Bounds on the magnetization curve of the spin-1/2 Heisenberg antiferromagnet on a modulated simple cubic lattice, J = (2/3, 1/2, 1, 1/3)

Spins 1/2 sit on an infinite simple cubic lattice with a periodic pattern of couplings. Its 3D cell has three sites (A1, A2, B), and B(1,0,0) is B shifted by (1,0,0) cells. Each cell's nine bonds form four symmetry classes:
class 1, J₁ = 2/3: A1–A2 (making dimers)
class 2, J₂ = 1/2: B–B(1,0,0), B–B(0,1,0) (making sheets)
class 3, J₃ = 1: A1–A1(1,0,0), A1–A1(0,1,0), A2–A2(1,0,0), A2–A2(0,1,0) (making sheets)
class 4, J₄ = 1/3: A1–B(0,0,−1), A2–B (making three-site paths)
H = Σ J Sᵢ·Sⱼ − h Σ Sᶻᵢ counts each bond once, with ħ = 1. Bound the ground-state energy per site e at every h ≥ 0, and the field h* at which all spins become polarized.

Decimal bounds and ranges are rounded outwards (lower ends down, upper ends up). Gaps and the trial energy's size come from the rounded bounds.

Let c₁, c₂, c₃, c₄ be the mean of ⟨S·S⟩ over each class, and m that of ⟨Sᶻ⟩, which by site letter is m = (2/3)m(A) + (1/3)m(B). Then e = (2/9)c₁ + (1/3)c₂ + (4/3)c₃ + (2/9)c₄ − hm. A piece with total spin T has Tᶻ ≤ T, so any rising line under its levels, plotted against T, is an operator inequality in Tᶻ. Averaged over the piece's symmetry copies, it holds for these means in any state. S₁, S₂, … are a piece's spins as listed, and a sum of spins shares its letter with its quantum number.

The bond A1–A2 has levels −3/4, 1/4 at T = 0, 1, so c₁ ≥ max[−3/4, 2m(A) − 3/4].
The bond B–B(1,0,0) likewise gives c₂ ≥ max[−3/4, 2m(B) − 3/4].
The bond A1–A1(1,0,0) likewise gives c₃ ≥ max[−3/4, 2m(A) − 3/4].
The bond A1–B(0,0,−1) likewise gives c₄ ≥ max[−3/4, m(A) + m(B) − 3/4].
(a) On the six-arm star {A1, A2, A1(1,0,0), A1(−1,0,0), A1(0,1,0), A1(0,−1,0), B(0,0,−1)}, K = S₂+…+S₇ and T = S₁+K give S₁·K = (1/2)T(T+1) − (1/2)K(K+1) − 3/8. Its lowest level for each T is −1, −3/2, −2, 3/2 at T = 1/2, 3/2, 5/2, 7/2, and Tᶻ averages to 6m(A) + m(B). So
  c₁ + 4c₃ + c₄ ≥ max[−2, 21m(A) + (7/2)m(B) − 43/4].
(b) On the square {A1, A1(1,1,0), A1(1,0,0), A1(0,1,0)} (opposite corners first), K = S₁+S₂, L = S₃+S₄ and T = K+L give K·L = (1/2)T(T+1) − (1/2)L(L+1) − (1/2)K(K+1). Its lowest level for each T is −2, −1, 1 at T = 0, 1, 2, and Tᶻ averages to 4m(A). So
  4c₃ ≥ max[−2, 4m(A) − 2, 8m(A) − 3].
(c) On the four-arm star {B, B(1,0,0), B(−1,0,0), B(0,1,0), B(0,−1,0)}, K = S₂+S₃+S₄+S₅ and T = S₁+K give S₁·K = (1/2)T(T+1) − (1/2)K(K+1) − 3/8. Its lowest level for each T is −1, −3/2, 1 at T = 1/2, 3/2, 5/2, and Tᶻ averages to 5m(B). So
  4c₂ ≥ max[−3/2, (25/2)m(B) − 21/4].

Minimizing e under these, with c₁ ≤ 1/4, c₂ ≤ 1/4, c₃ ≤ 1/4, c₄ ≤ 1/4, |m(A)| ≤ 1/2 and |m(B)| ≤ 1/2, gives a broken line:
h | optimal c₁, c₂, c₃, c₄ | optimal m(A), m(B) | e ≥
0 to 2/3 | −1/4, −3/8, −1/2, 1/4 | 0, 3/16 | −19/24 − (1/16)h
2/3 to 38/15 | −3/8, −3/8, −5/16, −3/8 | 3/16, 3/16 | −17/24 − (3/16)h
38/15 to 3 | −13/28, 1/4, −5/14, −3/28 | 1/7, 1/2 | −131/252 − (11/42)h
3 to 5 | −1/4, 1/4, −1/4, 0 | 1/4, 1/2 | −11/36 − (1/3)h
above 5 | 1/4, 1/4, 1/4, 1/4 | 1/2, 1/2 | 19/36 − (1/2)h
As e is concave in h, and its slope is at least −1/2, only the corners need proof, each by a positive combination of the inequalities:
  h = 0: e = (2/9)(c₁ + 4c₃ + c₄) + (4/9)c₃ + (1/3)c₂ ≥ −4/9 − 2/9 − 1/8 = −19/24
  h = 2/3: e = (1/9)(c₂ − 2m(B)) + (2/9)(c₁ + 4c₃ + c₄) + (4/9)(c₃ − m(A)) + (2/9)c₂ ≥ −1/12 − 4/9 − 2/9 − 1/12 = −5/6
  h = 38/15: e = (8/45)(c₁ − 2m(A)) + (1/3)(c₂ − 2m(B)) + (8/45)(c₄ − m(A) − m(B)) + (2/45)(c₁ + 4c₃ + c₄) + (52/45)(c₃ − m(A)) ≥ −2/15 − 1/4 − 2/15 − 4/45 − 26/45 = −71/60
  h = 3: e = (1/9)(−m(B)) + (2/9)(c₁ − 2m(A)) + (1/3)(c₂ − 2m(B)) + (2/9)(c₄ − m(A) − m(B)) + (4/3)(c₃ − m(A)) ≥ −1/18 − 1/6 − 1/4 − 1/6 − 2/3 = −47/36
  h = 5: e = (7/9)(−m(B)) + (2/9)(c₁ − 2m(A)) + (1/3)(c₂ − 2m(B)) + (4/3)(c₃ − 2m(A)) + (2/9)(c₄ − m(A) − m(B)) ≥ −7/18 − 1/6 − 1/4 − 1 − 1/6 = −71/36

Trial states give upper bounds. In the cone state the spins have azimuth 0° at A1, 180° at A2, 0° at B, advancing by 180°, 180° and 180° per cell along the axes, and one polar angle θ. So e ≤ −(19/36) sin²θ + (19/36) cos²θ − (1/2)h cos θ, which is least at cos θ = (9/38)h, up to 1.
State 1 has all spins up: c₁ = 1/4, c₂ = 1/4, c₃ = 1/4, c₄ = 1/4 and m = 1/2, so e ≤ 19/36 − (1/2)h.

The pieces are added one at a time below. Gaps are relative to 0.527, the size of the trial energy at h = 0. The last column is what the inequalities allow once e is at most the trial energy, before that is rounded.
h | e ≥ from bonds | with (a) | with (b) | with (c) | e ≤ | gap | m over its saturated value
0 | −1.584 | −0.973 | −0.917 | −0.792 | −0.527 (cone) | 50% | ≤ 0.52
1 | −1.584 | −1.014 | −0.965 | −0.896 | −0.586 (cone) | 59% | ≤ 0.70
2 | −1.584 | −1.129 | −1.108 | −1.084 | −0.764 (cone) | 61% | ≤ 0.81
3 | −1.639 | −1.397 | −1.306 | −1.306 | −1.060 (cone) | 47% | 0.19 to 0.92
4 | −1.806 | −1.685 | −1.639 | −1.639 | −1.475 (cone) | 31% | 0.39 to 1.00

Above h = 5 the lower bound equals the polarized state's energy, so h* ≤ 5. The cone is lower than that state up to h = 38/9. Small tilts εu, with u = 6, −6, 1 on A1, A2, B and reversed with each step along the first, second or third axis, do better. As Σ(uᵢ − uⱼ)² is 144, 8, 576 and 98 by class, they change a cell's energy by ε²/2 times hΣSᵢuᵢ² − ΣJSᵢSⱼ(uᵢ − uⱼ)² = (73/2)h − 1063/6, which is negative for h < 1063/219. So 4.853 ≤ h* ≤ 5.000.